Quantum free energy of scalar vibrations on a two-dimensional net with coordination 2, 3 and 5 at T = 1/10

The infinite net has sites A to E in each cell (r₁,r₂). The bonds are A–A(0,1), A–C(−1,0), A–E, A–E(0,−1), B–B(0,1), B–C, C–D, D–E, E–E(0,1) and their translates, where a bare letter means cell 0. Each site has one displacement u, with mass 1. Bonds have energy ½κ(u − u′)², with κ = 1 on every bond. With ħ and Boltzmann's constant 1, bound W, the excess of the quantum over the classical free energy per mode.

Bounds are rounded outwards (lower ones down, upper ones up), and the gaps between them come from the printed numbers.

W is the mean of g = T ln(sinh y/y), y = 5√x, over the eigenvalues x = ω² of D, the matrix of force constants. As a sum of T ln(1 + x/ν²) over Matsubara frequencies ν, g(x) has derivatives of alternating sign. The absolute entries of D map the site weights (2, 1, 1, 1, 2) to (19, 6, 7, 5, 19), at most 19/2 times as much, so x ≤ 19/2.

Summing the squares in a row of Dᵏ gives the diagonal of D²ᵏ.
At A, D²: 5² + 5×1² = 30; D⁴: 30² + 2×9² + 3×8² + 2×2² + 8×1² = 1270.
At B, D²: 3² + 3×1² = 12; D⁴: 12² + 3×6² + 6×1² = 258; D⁶: 54² + 3×32² + 11² + 4×9² + 8² + 2×2² + 9×1² = 6514.
At C, D²: 3² + 3×1² = 12; D⁴: 12² + 8² + 6² + 5² + 7×1² = 276; D⁶: 56² + 55² + 32² + 23² + 2×12² + 2×11² + 10² + 2×9² + 4×2² + 10×1² = 8532.
At D, D²: 2² + 2×1² = 6; D⁴: 7² + 6² + 5² + 6×1² = 116; D⁶: 45² + 24² + 23² + 2×11² + 3×10² + 8² + 2×2² + 12×1² = 3756.
At E, D²: 5² + 5×1² = 30; D⁴: 30² + 2×9² + 2×8² + 7² + 2×2² + 7×1² = 1254.

For k = 0, 1, …, the moments mₖ = ⟨xᵏ⟩ begin 1, 18/5, 18, 516/5, 3174/5, 20378/5, 26934, 181732. The means of (19/2 − x)xᵏ begin 59/10, 81/5, 339/5, 1728/5, 1955, 58921/5.

A Gauss, Radau or Lobatto rule replaces the spectrum by a few weighted nodes with the same moments up to order K, fixing none, one or both ends of x's range as nodes. The others are the roots of a polynomial that is orthogonal under the weight which vanishes at those ends. The rule integrates a Hermite interpolant of g, whose remainder has one sign, so rules with a node at 0 give lower bounds and the others upper bounds.
K = 1: Lobatto gives (59/95) g(0) + (36/95) g(19/2), so W ≥ 0.454.
   Gauss gives g(18/5), so W ≤ 0.655.
K = 2: Radau gives (7/25) g(0) + (18/25) g(5), so W ≥ 0.581.
   Radau gives 0.8735 g(162/59) + (504/3985) g(19/2) ≈ 0.4785 + 0.1516, so W ≤ 0.631.
K = 3: Lobatto gives 0.2136 g(0) + 0.7283 g(113/27) + 0.05810 g(19/2) ≈ 0 + 0.5251 + 0.0696, so W ≥ 0.594.
   Gauss, from the roots of 21x² − 160x + 198, gives 0.5465 g((80 − √2242)/21) + 0.4535 g((80 + √2242)/21) ≈ 0.203 + 0.413, so W ≤ 0.616.
K = 4: Radau, from the roots of 3x² − 27x + 49, gives (29/245) g(0) + 0.53362 g((27 − √141)/6) + 0.3480 g((27 + √141)/6) ≈ 0 + 0.27609 + 0.33026, so W ≥ 0.6063.
   Radau, from the roots of 2293x² − 15678x + 16698, gives 0.4762 g(1.320) + 0.50325 g(5.5175) + 0.02050 g(19/2) ≈ 0.1573 + 0.4322 + 0.0246, so W ≤ 0.6141.
K = 5: Lobatto, from the roots of 8349x² − 68661x + 109247, gives 0.09473 g(0) + 0.4923 g(2.157) + 0.40348 g(6.0672) + 0.009507 g(19/2) ≈ 0 + 0.2292 + 0.3676 + 0.0114, so W ≥ 0.6082.
   Gauss, from the roots of 957x³ − 11133x² + 34831x − 23760, gives 0.3405 g(0.9437) + 0.4117 g(3.842) + 0.2478 g(6.848) ≈ 0.0880 + 0.2810 + 0.2433, so W ≤ 0.6123.
K = 6: Radau, from the roots of 792x³ − 10263x² + 38271x − 36805, gives 0.05513 g(0) + 0.38027 g(1.4859) + 0.3621 g(4.460) + 0.202493 g(7.01253) ≈ 0 + 0.13668 + 0.27191 + 0.20177, so W ≥ 0.6103.
   Radau, from the roots of 2949339x³ − 32122641x² + 92386237x − 57293820, gives 0.305865 g(0.853695) + 0.39654553 g(3.4587442) + 0.2943433 g(6.579032) + 0.0032464 g(19/2) ≈ 0.0732910 + 0.2528300 + 0.2819892 + 0.0038901, so W ≤ 0.6121.

Gaps are relative to the last row's midpoint, W ≈ 0.611, and some odd K are skipped.
K | W ≥ | W ≤ | gap/W
6 | 0.6103 | 0.6121 | 0.29%
7 | 0.61070 | 0.61164 | 0.15%
8 | 0.61113 | 0.61157 | 0.072%
10 | 0.61129 | 0.61143 | 0.023%
12 | 0.611336 | 0.611382 | 0.0075%
14 | 0.611353 | 0.611369 | 0.0026%
16 | 0.6113586 | 0.6113638 | 0.00085%
18 | 0.6113603 | 0.6113622 | 0.00031%
20 | 0.61136083 | 0.61136150 | 0.00011%
These rules and 20 exact moments took 0.2 s. The Wigner–Kirkwood series begins 3/2 − 25/4 + 10750/189 − 330625/504 ≈ −603.9, with growing terms. At K = 8, knowing only x ≤ 19 gives W ≤ 0.61161, and having no ceiling W ≤ 0.61164, which multiply the gap by 1.1 and 1.2.

Doubling the mass of every D changes the moments to 1, 17/5, 17, 488/5, 2997/5, …, and K = 20 then gives 0.57957364 ≤ W′ ≤ 0.57957436. The reduced isotopic partition-function ratio r per D has ln r = 5(W − W′)/T, so 1.589323 ≤ ln r ≤ 1.589393, where Bigeleisen and Mayer's first-order formula gives 4.17.